Moment hierarchy for the spin-1 Heisenberg model on a modulated body-centred cubic lattice, J = (1, 0.3, 0.2, 0.8)

Spins 1 sit on an infinite body-centred cubic lattice with a periodic pattern of couplings. Its 3D cell has four sites (A1 to A4), and A3(1,0,0) is A3 shifted by (1,0,0) cells. Each cell's 16 bonds form four symmetry classes:
class 1, J₁ = 1: A1–A2, A1–A3(1,0,0), A2–A4, A3–A4(1,0,0) (making chains)
class 2, J₂ = 0.3: A1–A2(1,0,0), A1–A3, A2–A4(1,0,0), A3–A4 (making chains)
class 3, J₃ = 0.2: A1–A2(1,0,1), A1–A3(0,−1,0), A2–A4(1,−1,0), A3–A4(0,0,1) (making chains)
class 4, J₄ = 0.8: A1–A2(0,0,1), A1–A3(1,−1,0), A2–A4(0,−1,0), A3–A4(1,0,1) (making chains)
H = Σ J Sᵢ·Sⱼ counts each bond once, with ħ = 1. Bound the ground-state energy per site, e.

Bounds and proved ranges are rounded outwards (lower ends down, upper ends up), and a tiny safety margin can shift even round values. Gaps and percentages come from the printed numbers.

Let c₁, c₂, c₃, c₄ be the means of ⟨S·S⟩ over each class. Then e = c₁ + 0.3 c₂ + 0.2 c₃ + 0.8 c₄. Squares give a first bound. Their four-spin terms cancel by S×S = iS, and an unbonded pair is given its extreme S·S.
Let S be A1's spin, and L₁ the sum over A2, A3(1,0,0), L₂ the sum over A2(1,0,0), A3, L₃ the sum over A2(1,0,1), A3(0,−1,0) and L₄ the sum over A2(0,0,1), A3(1,−1,0). For U = −5.28 S − L₁ − 0.28 L₂ − 0.18 L₃ − 0.78 L₄ + iS×(L₁ + 0.28 L₂ + 0.18 L₃ + 0.78 L₄) and V = 5.28 + S·(L₁ + 0.28 L₂ + 0.18 L₃ + 0.78 L₄),
  0 ≤ U†·U + V² = 83.6352 + 28.68 S·L₁ + 8.6352 S·L₂ + 5.6052 S·L₃ + 22.8852 S·L₄ + 3L₁² + 1.68 L₁·L₂ + 1.08 L₁·L₃ + 4.68 L₁·L₄ + 0.2352 L₂² + 0.3024 L₂·L₃ + 1.3104 L₂·L₄ + 0.0972 L₃² + 0.8424 L₃·L₄ + 1.8252 L₄².
On average S·L₁ = 2c₁, S·L₂ = 2c₂, S·L₃ = 2c₃, S·L₄ = 2c₄, L₁² ≤ 6, L₁·L₂ ≤ 4, L₁·L₃ ≤ 4, L₁·L₄ ≤ 4, L₂² ≤ 6, L₂·L₃ ≤ 4, L₂·L₄ ≤ 4, L₃² ≤ 6, L₃·L₄ ≤ 4 and L₄² ≤ 6, so 57.36 c₁ + 17.2704 c₂ + 11.2104 c₃ + 45.7704 c₄ ≥ −154.1616.
Multiplying by 0.01743 gives e ≥ −2.68704 + R, with the remainder R = 0.00022 c₁ − 0.00103 c₂ + 0.00461 c₃ + 0.00223 c₄ (rounded away from zero). Since c₁ ≥ −2, c₂ ≤ 1, c₃ ≥ −2 and c₄ ≥ −2, R ≥ −0.01515. So e ≥ −2.7022.

Any state bounds e from above. These repeat a unit along the given cell vectors, perhaps with commuting or disjoint gates on top, so that interval arithmetic can evaluate them on the infinite lattice.
optimized unit | repeated by | e ≤
four unentangled spins | (1,0,0) (0,1,0) (0,0,1) | −2.3 + 10⁻⁶
four spins with 16 commuting gates exp(−iθSᶻSᶻ), one a bond, in local axes | (1,0,0) (0,1,0) (0,0,1) | −2.5027
two 10-site clusters | (2,0,−1) (1,−1,1) (0,1,1) | −2.4176
two 10-site clusters joined by four 3-site and four 2-site gates | (2,0,−1) (1,−1,1) (0,1,1) | −2.4741

The matrix ⟨P†Q⟩ over any list of operators is positive semidefinite in every state. A ground state averaged over symmetries keeps its energy, so entries can be equated under translations and 8 point operations, and many vanish or coincide by spin symmetries and time reversal. Optimizing over the remaining entries, or moments, is a semidefinite program, whose dual certificate is verified in interval arithmetic. The list is centred on A1, with 1 included, and reach is the sum of an operator's sites' distances from the centre, in bonds. For example, with A1, A2, A3 as sites 0 to 2, the matrix's real part, summed over components, includes
P \ Q | S₀ | S₁ | S₂ | iS₀×S₁ | iS₀×S₂
S₀ | 2 | c₁ | c₂ | −c₁ | −c₂
S₁ | c₁ | 2 | ⟨S₁·S₂⟩ | c₁ | 0
S₂ | c₂ | ⟨S₁·S₂⟩ | 2 | 0 | c₂
iS₀×S₁ | −c₁ | c₁ | 0 | 4 − c₁ − ⟨(S₀·S₁)²⟩ | 2⟨S₁·S₂⟩ − Re⟨(S₀·S₁)(S₀·S₂)⟩
iS₀×S₂ | −c₂ | 0 | c₂ | 2⟨S₁·S₂⟩ − Re⟨(S₀·S₁)(S₀·S₂)⟩ | 4 − c₂ − ⟨(S₀·S₂)²⟩

rung | operators added (how many) | moments | e ≥ | relative gap to −2.5027 | uncertified c₁, c₂, c₃, c₄ | seconds
1 | Sᵢ to reach 1 (9) | 14 | −4.6001 | 84% | −2.000, −2.000, −2.000, −2.000 | <0.1
2 | Sᵢ·Sⱼ on bonds to reach 3 (64) | 362 | −4.6001 | 84% | −2.000, −2.000, −2.000, −2.000 | 0.1
3 | Sᵢ×Sⱼ on bonds to reach 1 (8) | 362 | −2.9671 | 19% | −1.347, −1.146, −1.109, −1.317 | 0.2
4 | rank-2 SᵢSⱼ on bonds to reach 1 (8) | 362 | −2.9671 | 19% | −1.347, −1.146, −1.109, −1.317 | 0.1
5 | three-spin products to reach 2 (112) | 1327 | −2.6753 | 6.9% | −1.251, −0.971, −0.940, −1.181 | 2
6 | Sᵢ to reach 2 (35); Sᵢ×Sⱼ on bonds to reach 5 (216); rank-2 SᵢSⱼ on bonds to reach 3 (64) | 4460 | −2.5686 | 2.6% | −1.186, −0.984, −0.955, −1.121 | 50
Rank 2 is the symmetric traceless part of the tensor product, and pairs two steps apart get all three products. Three-spin products live on connected triples, as Sᵢ(Sⱼ·Sₖ) and Sᵢ·(Sⱼ×Sₖ). The levels of a three-arm star require 2c₁ + c₄ ≥ −4, but rungs 1, 2, 3 and 4 have −6.000, −6.000, −4.011 and −4.011. Rung 5 has −3.683.

Starting from rung 5's −2.6753, each group of operators is either dropped or extended by one shell, and the extensions' gains were used to choose rung 6:
operators | e ≥ if dropped | next reach (how many) | moments | e ≥ if extended
Sᵢ | −2.9534 | 2 (35) | 1956 | −2.6533
Sᵢ·Sⱼ on bonds | −2.7351 | 5 (216) | 2355 | −2.6688
Sᵢ×Sⱼ on bonds | −4.0369 | 3 (64) | 1775 | −2.6510
rank-2 SᵢSⱼ on bonds | −2.6753 | 3 (64) | 1775 | −2.6753
products of spins two steps apart | absent | 2 (162) | 2943 | −2.6188
three-spin products | −2.9671 | not run | – | –
Dropping Sᵢ×Sⱼ on bonds costs most, 1.3616 or 789% of that rung's gap. Of the extensions that were run, that of products of spins two steps apart gains most, 0.0565 or 33% of that rung's gap.

Rung 6 raises the −2.7022 worked out above to −2.5686, with a separate certificate that isn't printed. So −2.5686 ≤ e ≤ −2.5027, which is 0.2027 to 0.2686 below the unentangled state's −2.3. Quantum Monte Carlo on 1152 sites at temperature 1/20 gives an uncertified −2.5295 ± 0.0008, 59% of the way from the lower bound to the upper. Minimizing and maximizing a mean under rung 5 and e ≤ −2.5027 bounds it too.
symmetry-averaged mean | rung 6, uncertified | best trial state | proved range
c₁ | −1.186 | −1.146 | −1.438 to −0.930
c₂ | −0.984 | −0.974 | −1.281 to −0.469
c₃ | −0.955 | −0.952 | not run
c₄ | −1.121 | −1.092 | −1.398 to −0.806
S·S on A1–A1(1,0,0) (2 steps) | 0.933 | not run | ≥ 0.409
S·S on A1–A4(1,0,0) (2 steps) | 0.940 | not run | ≥ 0.287
S·S on A1–A2(−1,0,0) (3 steps) | −0.916 | not run | not run
S·S on A1–A2(0,1,0) (3 steps) | −0.926 | not run | not run
S·S on A1–A1(2,0,0) (4 steps) | 0.920 | not run | not run

At other values of J₂, rung 5 and a state with commuting gates, its repeating unit and angles chosen afresh for each row, give these bounds, beside the rung's uncertified means:
J₂ | e ≥ | e ≤ | relative gap | c₁ | c₂ | c₃ | c₄ | S·S on A1–A1(1,0,0)
−0.3 | −2.3402 | −2.1295 | 9.9% | −1.29 | 0.83 | 0.71 | −1.18 | −0.97
−0.1 | −2.3278 | −2.1353 | 9.0% | −1.28 | −0.72 | −0.83 | −1.19 | 0.89
0.1 | −2.4899 | −2.3132 | 7.6% | −1.27 | −0.88 | −0.91 | −1.19 | 0.95
0.5 | −2.8769 | −2.7020 | 6.5% | −1.23 | −1.04 | −0.96 | −1.16 | 0.98
0.7 | −3.0918 | −2.9093 | 6.3% | −1.21 | −1.10 | −0.96 | −1.14 | 0.99
1.1 | −3.5525 | −3.3427 | 6.3% | −1.17 | −1.19 | −0.96 | −1.10 | 0.99